Proving Temple's hypothesis for ¹A₁′, ³E′ and ¹E′ in two electrons on four charges 3/2 (centred triangle, R = 1.5 bohr)

Two electrons move in the continuum around fixed point charges: X(2), X(3) and X(4) form an equilateral triangle, at a distance R from X(1) at its centre, where R = 1.5. In atomic units Ĥ = h₁ + h₂ + 1/r₁₂, with h = −∇²/2 − (3/2)/r_X(1) − (3/2)/r_X(2) − (3/2)/r_X(3) − (3/2)/r_X(4). Energies omit the Coulomb energy among the centres, 3·(9/4)/1.5 + 3·(9/4)/2.598 ≈ 7.098. The point group is D3h, with X(1) at (0, 0, 0), X(2) at (1.50, 0, 0), X(3) at (−0.75, 1.30, 0) and X(4) at (−0.75, −1.30, 0). In each of the sectors ¹A₁′ (totally symmetric), ³E′ (transforming like x) and ¹E′, the levels are E₀ ≤ E₁ ≤ …, with each multiplet counted once. How much repulsion must a bound on E₁ keep for Temple's inequality to bound E₀?

Bounds are rounded outwards (lower ones and ρ down, upper ones up). Gaps and widths come from the printed numbers, and the gaps are rounded up.

For a normalized ψ of K symmetrized correlated Gaussians, λ = ⟨Ĥ⟩ is an upper bound and r = (Ĥ − λ)ψ is the residual. If λ < ρ ≤ E₁, then (Ĥ − E₀)(Ĥ − ρ) ≥ 0, which gives Temple's E₀ ≥ λ − ‖r‖²/(ρ − λ). Even with half its kinetic energy, h is certified to stay above −5.6. So with T the electrons' kinetic energy and any s > 0, Ĥ + c ≥ (T + s)/2 for c = 11.2 + s/2. Dividing the product by Ĥ + c discounts the residual's short wavelengths, and gives the weighted bound E₀ ≥ λ − μ(ρ + c)/(ρ − λ) for a certified μ ≥ 2⟨r|(T + s)⁻¹|r⟩. Both norms are rounded up far enough to cover the rounding of λ.

The states of h below −0.87 are counted by the eigenvalues above 1 of its Birman–Schwinger kernel. Expanding that in 1540 Sturmians, with a bound on the rest, shows that eigenvalue number 29 is at most 0.974, so there are only 28: 6×a₁′ + 6×e′ + 3×a₂″ + 3×e″ + a₂′. Gaussian orbitals |i⟩ approximate those, and a₁′ + 2×e′ + e″ more, marked °, allow for correlation. Bounds on their residuals prove h ≥ Σ eᵢ|i⟩⟨i| − 0.87(1 − P), where P projects on all 35. These are the main ones used below, with their radius about the centre of charge, their mean inverse distance from each kind of centre (which shows where they sit) and their e:

orbital | √⟨r²⟩ | ⟨1/r_X(1)⟩ | ⟨1/r_X(2)⟩ | e
1a₁′ | 1.06 | 1.52 | 0.71 | −4.153
1e′ | 1.64 | 0.72 | 0.84 | −3.159
2a₁′ | 1.81 | 1.05 | 0.74 | −2.524
2e′ | 2.1 | 0.58 | 0.56 | −1.940
3a₁′ | 2.5 | 0.50 | 0.47 | −1.698
3e′ | 3.1 | 0.44 | 0.41 | −1.486
4a₁′ | 3.3 | 0.44 | 0.39 | −1.330
5a₁′ | 3.3 | 0.43 | 0.37 | −1.189
4e′ | 3.6 | 0.36 | 0.36 | −1.110
7e′° | 3.1 | 0.62 | 0.66 | −0.491

Without repulsion a configuration has its bare energy, the sum of its e. A state with an electron outside P is only known to lie above −4.153 − 0.87 = −5.023, a ceiling on every bound from these orbitals. Bazley's projection restores part of the repulsion: by Cauchy–Schwarz, 1/r₁₂ is at least the operator that is (Q r₁₂ Q)⁻¹ on a set Q of configurations and 0 elsewhere, so that replacement lowers every level. A bound is set either by an eigenvalue of the matrix inside Q or by something left outside. Q starts from the lowest two configurations. Each later step adds the lowest one outside if that holds the bound down, and otherwise the one that gains most at that step. The first few give a certificate: with their bare energies D on a diagonal and a rounded matrix M ≥ Q r₁₂ Q, completing squares in D + M⁻¹ − x leaves as many negative ones as there are eigenvalues below x. That is done with the exact M⁻¹ and shown rounded, without terms under 0.0005, and rounding M and x can leave it a little below the table's row for the same configurations. The conclusions use each table's last row, and not these short certificates. Each table also shows how far below λ the two bounds on E₀ fall with that ρ, rounded up.

¹A₁′ has 7·8/2 (a₁′⊗a₁′) + 8·9/2 (e′⊗e′) + 3·4/2 (a₂″⊗a₂″) + 4·5/2 (e″⊗e″) + 1·2/2 (a₂′⊗a₂′) = 81 configurations. With K = 128 (73 s), λ = −7.4363904, ‖r‖² = 0.0684, s = 2, c = 12.2 and μ = 5.85×10⁻⁶.

added to Q | its bare energy | ρ set by | ρ | ρ − λ | Temple gap | weighted gap
nothing |  | 1a₁′ 2a₁′ | −6.677 | 0.7593904 | 0.0901 | 0.0000426
(1a₁′)² | −4.153 − 4.153 = −8.306 | 1a₁′ 2a₁′ | −6.677 | 0.7593904 | 0.0901 | 0.0000426
1a₁′ 2a₁′ | −4.153 − 2.524 = −6.677 | (1e′)² | −6.318 | 1.1183904 | 0.0612 | 0.0000308
(1e′)² | −3.159 − 3.159 = −6.318 | Q's matrix | −6.081 | 1.3553904 | 0.0505 | 0.0000265
(2a₁′)² | −2.524 − 2.524 = −5.048 | Q's matrix | −6.065 | 1.3713904 | 0.0499 | 0.0000262
1a₁′ 4a₁′ | −4.153 − 1.330 = −5.483 | Q's matrix | −6.055 | 1.3813904 | 0.0496 | 0.0000261
1a₁′ 5a₁′ | −4.153 − 1.189 = −5.342 | Q's matrix | −6.049 | 1.3873904 | 0.0494 | 0.0000260
all 81 |  | Q's matrix | −6.011 | 1.4253904 | 0.0480 | 0.0000255

Dropping the repulsion already gives ρ > λ. For the first three, with x = −6.082:

rows of M | rows of M⁻¹, to four decimals | diagonal of D + M⁻¹ − x
1.363  −0.442  0.316 | 0.8102  0.1680  −0.0953 | −1.4138
−0.442  1.841  −0.513 | 0.1680  0.6254  0.1502 | 0.0304
0.316  −0.513  1.782 | −0.0953  0.1502  0.6213 | 0.3853

The quadratic form is about −1.414(v₁ − 0.119v₂ + 0.067v₃)² + 0.392(v₃ + 0.355v₂)² + 0.0011v₂². Outside Q nothing is below 1a₁′ 3a₁′ at −5.851, so E₁ ≥ −6.082, against the table's −6.081.

³E′ has 7·8 (a₁′⊗e′) + 8·7/2 (e′⊗e′) + 8·1 (e′⊗a₂′) + 3·4 (a₂″⊗e″) + 4·3/2 (e″⊗e″) = 110 configurations. With K = 128 (70 s), λ = −6.769850, ‖r‖² = 0.0998, s = 2, c = 12.2 and μ = 2.54×10⁻⁵.

added to Q | its bare energy | ρ set by | ρ | ρ − λ | Temple gap | weighted gap
nothing |  | 1a₁′ 2e′ | −6.093 | 0.676850 | 0.148 | 0.000230
1a₁′ 1e′ | −4.153 − 3.159 = −7.312 | 1a₁′ 2e′ | −6.093 | 0.676850 | 0.148 | 0.000230
1a₁′ 2e′ | −4.153 − 1.940 = −6.093 | 1e′ 2a₁′ | −5.683 | 1.086850 | 0.0919 | 0.000153
1e′ 2a₁′ | −3.159 − 2.524 = −5.683 | Q's matrix | −5.641 | 1.128850 | 0.0885 | 0.000148
1a₁′ 4e′ | −4.153 − 1.110 = −5.263 | 1a₁′ 3e′ | −5.639 | 1.130850 | 0.0883 | 0.000148
1a₁′ 3e′ | −4.153 − 1.486 = −5.639 | Q's matrix | −5.636 | 1.133850 | 0.0881 | 0.000148
1a₁′ 7e′° | −4.153 − 0.491 = −4.644 | Q's matrix | −5.631 | 1.138850 | 0.0877 | 0.000147
all 110 |  | Q's matrix | −5.609 | 1.160850 | 0.0860 | 0.000145

Dropping the repulsion already gives ρ > λ. For the first three, with x = −5.643:

rows of M | rows of M⁻¹, to four decimals | diagonal of D + M⁻¹ − x
2.05  −0.02  −0.47 | 0.5093  0.0042  0.0935 | −1.1597
−0.02  2.22  0.01 | 0.0042  0.4505  −0.0010 | 0.0005
−0.47  0.01  2.56 | 0.0935  −0.0010  0.4078 | 0.3678

The quadratic form is about −1.160(v₁ − 0.004v₂ − 0.081v₃)² + 0.375(v₃ − 0.002v₂)² + 0.0005v₂². Outside Q nothing is below 1a₁′ 3e′ at −5.639, so E₁ ≥ −5.643, against the table's −5.641.

¹E′ has 7·8 (a₁′⊗e′) + 8·9/2 (e′⊗e′) + 8·1 (e′⊗a₂′) + 3·4 (a₂″⊗e″) + 4·5/2 (e″⊗e″) = 122 configurations. With K = 128 (70 s), λ = −6.587942, ‖r‖² = 0.111, s = 2, c = 12.2 and μ = 2.73×10⁻⁵.

added to Q | its bare energy | ρ set by | ρ | ρ − λ | Temple gap | weighted gap
nothing |  | (1e′)² | −6.318 | 0.269942 | 0.412 | 0.000595
1a₁′ 1e′ | −4.153 − 3.159 = −7.312 | (1e′)² | −6.318 | 0.269942 | 0.412 | 0.000595
(1e′)² | −3.159 − 3.159 = −6.318 | 1a₁′ 2e′ | −6.093 | 0.494942 | 0.225 | 0.000337
1a₁′ 2e′ | −4.153 − 1.940 = −6.093 | Q's matrix | −5.821 | 0.766942 | 0.145 | 0.000228
2a₁′ 2e′ | −2.524 − 1.940 = −4.464 | Q's matrix | −5.811 | 0.776942 | 0.143 | 0.000225
1e′ 3e′ | −3.159 − 1.486 = −4.645 | Q's matrix | −5.803 | 0.784942 | 0.142 | 0.000223
1e′ 2a₁′ | −3.159 − 2.524 = −5.683 | Q's matrix | −5.798 | 0.789942 | 0.141 | 0.000222
all 122 |  | Q's matrix | −5.778 | 0.809942 | 0.138 | 0.000217

Dropping the repulsion already gives ρ > λ. For the first three, with x = −5.822:

rows of M | rows of M⁻¹, to four decimals | diagonal of D + M⁻¹ − x
1.590  −0.371  0.113 | 0.6565  0.1123  −0.0186 | −0.8335
−0.371  2.118  −0.305 | 0.1123  0.5012  0.0653 | 0.0052
0.113  −0.305  2.148 | −0.0186  0.0653  0.4758 | 0.2048

The quadratic form is about −0.834(v₁ − 0.135v₂ + 0.022v₃)² + 0.205(v₃ + 0.306v₂)² + 0.0012v₂². Outside Q nothing is below 1e′ 2a₁′ at −5.683, so E₁ ≥ −5.822, against the table's −5.821.

Below, E₀ is enclosed by λ and the smallest gap. Separate Ritz calculations bound E₁ from above. The width of E₀'s enclosure is given relative to the ionization energy (the ion's ground energy, from a separate trial function, less this level's upper bound: −4.152 + 7.436 = 3.284 for ¹A₁′, −4.152 + 6.769 = 2.617 for ³E′, −4.152 + 6.587 = 2.435 for ¹E′).

sector | leading configurations of E₀ → E₁ (uncertified) | E₀ | width | E₁ | E₁ − E₀
¹A₁′ | (1a₁′)² (95%) → 1a₁′ 2a₁′ (77%) | [−7.4364159, −7.4363904] | 0.00078% | [−6.011, −5.920] | [1.425, 1.517]
³E′ | 1a₁′ 1e′ (99%) → 1a₁′ 2e′ (97%) | [−6.769995, −6.769850] | 0.0055% | [−5.609, −5.592] | [1.160, 1.178]
¹E′ | 1a₁′ 1e′ (94%) → (1e′)² (77%) | [−6.588159, −6.587942] | 0.0089% | [−5.778, −5.750] | [0.809, 0.839]

The second Ritz value of ψ's Gaussians, −5.499 in ³E′ and −5.730 in ¹E′, is above E₁ and would be a false ρ. The lowest triplet is ³E′, as the same methods give ³A₁′ ≥ −6.145, ³A₂″ ≥ −5.952, ³A₂′ ≥ −5.883 and at least −5.363 in every other sector.